A moment hierarchy for spins 2 on a truncated tetrahedron

All 12 sites have spin s = 2. H = Σ J Sᵢ·Sⱼ over 18 bonds:
J = 1 on the path 1–2–…–12, 1–11, 1–12, 2–4, 3–9, 5–7, 6–12, 8–10
It has 2.4×10⁸ states and 24 site symmetries. Enclose its ground-state energy E₀.

Bounds are rounded outwards (lower ones down, upper ones up). Gaps and percentages come from the printed bounds.

Luttinger–Tisza. The matrix J has det(x − J) = x²(x + 2)³(x + 1)³(x − 2)³(x − 3). Its lowest eigenvalue is −2 (3-fold), so J + μ ⪰ 0 for μ = 2. Then H + ½Σ μSᵢ² is a sum of squares, and E₀ ≥ −½Σ μ s(s+1) = −½(12×2×6) ≥ −72.000. With s² instead, unentangled states have ⟨H⟩ ≥ −48.000.

Or split H into solvable pieces and their symmetry images, and add up the minima. S(A) sums the spins on the sites A:
  0.5 S(1,11,12)² ≥ 0; likewise S(2,3,4)², S(5,6,7)² and S(8,9,10)²
  S₁·S₂ ≥ −2×(2 + 1) = −6; likewise S₃·S₉, S₄·S₅, S₆·S₁₂, S₇·S₈ and S₁₀·S₁₁
Subtract the squares' s(s+1) terms, 6×6 = 36. So E₀ ≥ −6×6 − 36 = −72.

From above, couple spins of sizes a and b to c (a ⊗ b → c), step by step. In a coupled state Sᵢ acts as gᵢS(A) (projection theorem), with g = 1 at first. Joining A to B adds the energy K times the product S(A)·S(B), where K = Σ J gᵢgⱼ over the bonds between them:
  Align S(2,11) to 4: g = 1/2.
  Align S(3,8) to 4: g = 1/2.
  Align S(4,7) to 4: g = 1/2.
  S(2,11) with S₁₀, 4 ⊗ 2 → 2: product (6 − 20 − 6)/2 = −10, K = 1×(1/2) = 0.5, energy −5; g scales by (20 − 10)/6 = 5/3 and −2/3.
  S₁ with S(2,10,11), 2 ⊗ 2 → 1: product (2 − 6 − 6)/2 = −5, K = 2×1×(5/6) = 5/3, energy −25/3; g scales by 1/2 and 1/2.
  S(1,2,10,11) with S₆, 1 ⊗ 2 → 3: product (12 − 2 − 6)/2 = 2, K = 0, energy 0; g scales by (2 + 2)/12 = 1/3 and 2/3.
  S(3,8) with S₉, 4 ⊗ 2 → 2: product (6 − 20 − 6)/2 = −10, K = 2×1×(1/2) = 1, energy −10; g scales by (20 − 10)/6 = 5/3 and −2/3.
  S(1,2,6,10,11) with S₁₂, 3 ⊗ 2 → 1: product (2 − 12 − 6)/2 = −8, K = 1×(1/6) + 1×(2/3) + 1×(5/36) = 35/36, energy −70/9; g scales by (12 − 8)/2 = 2 and −1.
  S(1,2,6,10,11,12) with S₅, 1 ⊗ 2 → 2: product (6 − 2 − 6)/2 = −1, K = 1×(4/3) = 4/3, energy −4/3; g scales by (2 − 1)/6 = 1/6 and 5/6.
  S(1,2,5,6,10,11,12) with S(3,8,9), 2 ⊗ 2 → 4: product (20 − 6 − 6)/2 = 4, K = 1×(5/108)×(5/6) + 1×(−1/27)×(5/6) + 1×(−2/3)×(−1/27) = 7/216, energy 7/54; g scales by 1/2 and 1/2.
  S(1,2,3,5,6,8…12) with S(4,7), 4 ⊗ 4 → 0: product (0 − 20 − 20)/2 = −20, K = 1×(5/216)×(1/2) + 4×1×(5/12)×(1/2) + 1×(1/9)×(1/2) = 389/432, energy −1945/108.
So E₀ ≤ −5 − 25/3 − 10 − 70/9 − 4/3 + 7/54 − 1945/108 = −5435/108, with S = 0.

Matrix-product states of spin 0 keeping 10, 30, 100 and 300 multiplets (18 s) certify E₀ ≤ −55.556, −57.460, −58.078 and −58.113. From below, minimize ⟨H⟩ over moments that obey ⟨O†O⟩ ≥ 0 for O in a growing span of operators, and two commutator conditions that any ground state meets. Quadratics are Sᵢ·Sⱼ, Sᵢ×Sⱼ and the symmetric traceless tensors SᵢᵃSⱼᵇ (also with i = j). Gaps are relative to the best trial energy, −58.113:
  the identity and the 12 spins, which is Luttinger–Tisza with the best μ (5 moments, <0.1 s): E₀ ≥ −72.000, gap 24%
  + quadratics on the 18 bonds (45 moments, 0.1 s): E₀ ≥ −60.578, gap 4.2%
  + quadratics on 42 pairs within distance 2 (103 moments, 0.2 s): E₀ ≥ −60.045, gap 3.3%
  + quadratics on all 66 pairs (117 moments, 0.3 s): E₀ ≥ −60.026, gap 3.3%
  + ⟨[H, Sᵢ·Sⱼ×Sₖ]⟩ = 0 (117 moments, 0.2 s): E₀ ≥ −60.011, gap 3.3%
  + ⟨[O†, [H, O]]⟩ ≥ 0 (117 moments, 0.9 s): E₀ ≥ −59.612, gap 2.6%
  + Sᵢ(Sⱼ·Sₖ) and Sᵢ·Sⱼ×Sₖ on connected sites (417 moments, 1 s): E₀ ≥ −58.893, gap 1.3%
So −4.9078 ≤ E₀/12 ≤ −4.8427. Entanglement gains at least −48 + 58.113 = 10.113, and the enclosure's width, 0.78, is 7.7% of that.

The quadratics gain 11.974 in reaching −60.026. That bound falls to −60.726 (6% of the gain lost) without Sᵢ·Sⱼ, falls to −69.068 (76% of the gain lost) without Sᵢ×Sⱼ and falls to −60.039 (under 1% of the gain lost) without the tensors.

Uncertified mean ⟨Sᵢ·Sⱼ⟩ in the last relaxation (trial state in brackets):
  distance 1: −4.96 (−4.90) on 6 pairs like 1–2, −2.43 (−2.39) on 12 pairs like 1–11
  distance 2: 1.91 (1.84) on 24 pairs like 1–3
  distance 3: −1.89 (−1.81) on 12 pairs like 1–5, −0.01 (−0.03) on 12 pairs like 1–7
The pieces' gap of 24% arises as the trial state's unrounded correlations give 0.5 S(1,11,12)² ≈ 1.8 against 0 and S₁·S₂ ≈ −4.9 against −6.

With ⟨H⟩ at most the trial energy, quadratics and commutators certify that in any ground state ⟨Sᵢ·Sⱼ⟩, averaged over the 12 pairs like 1–11, is in [−2.59, −2.22], out of [−6, 4]. Likewise S(S+1) ≤ 7.4, so the total spin is at most 2.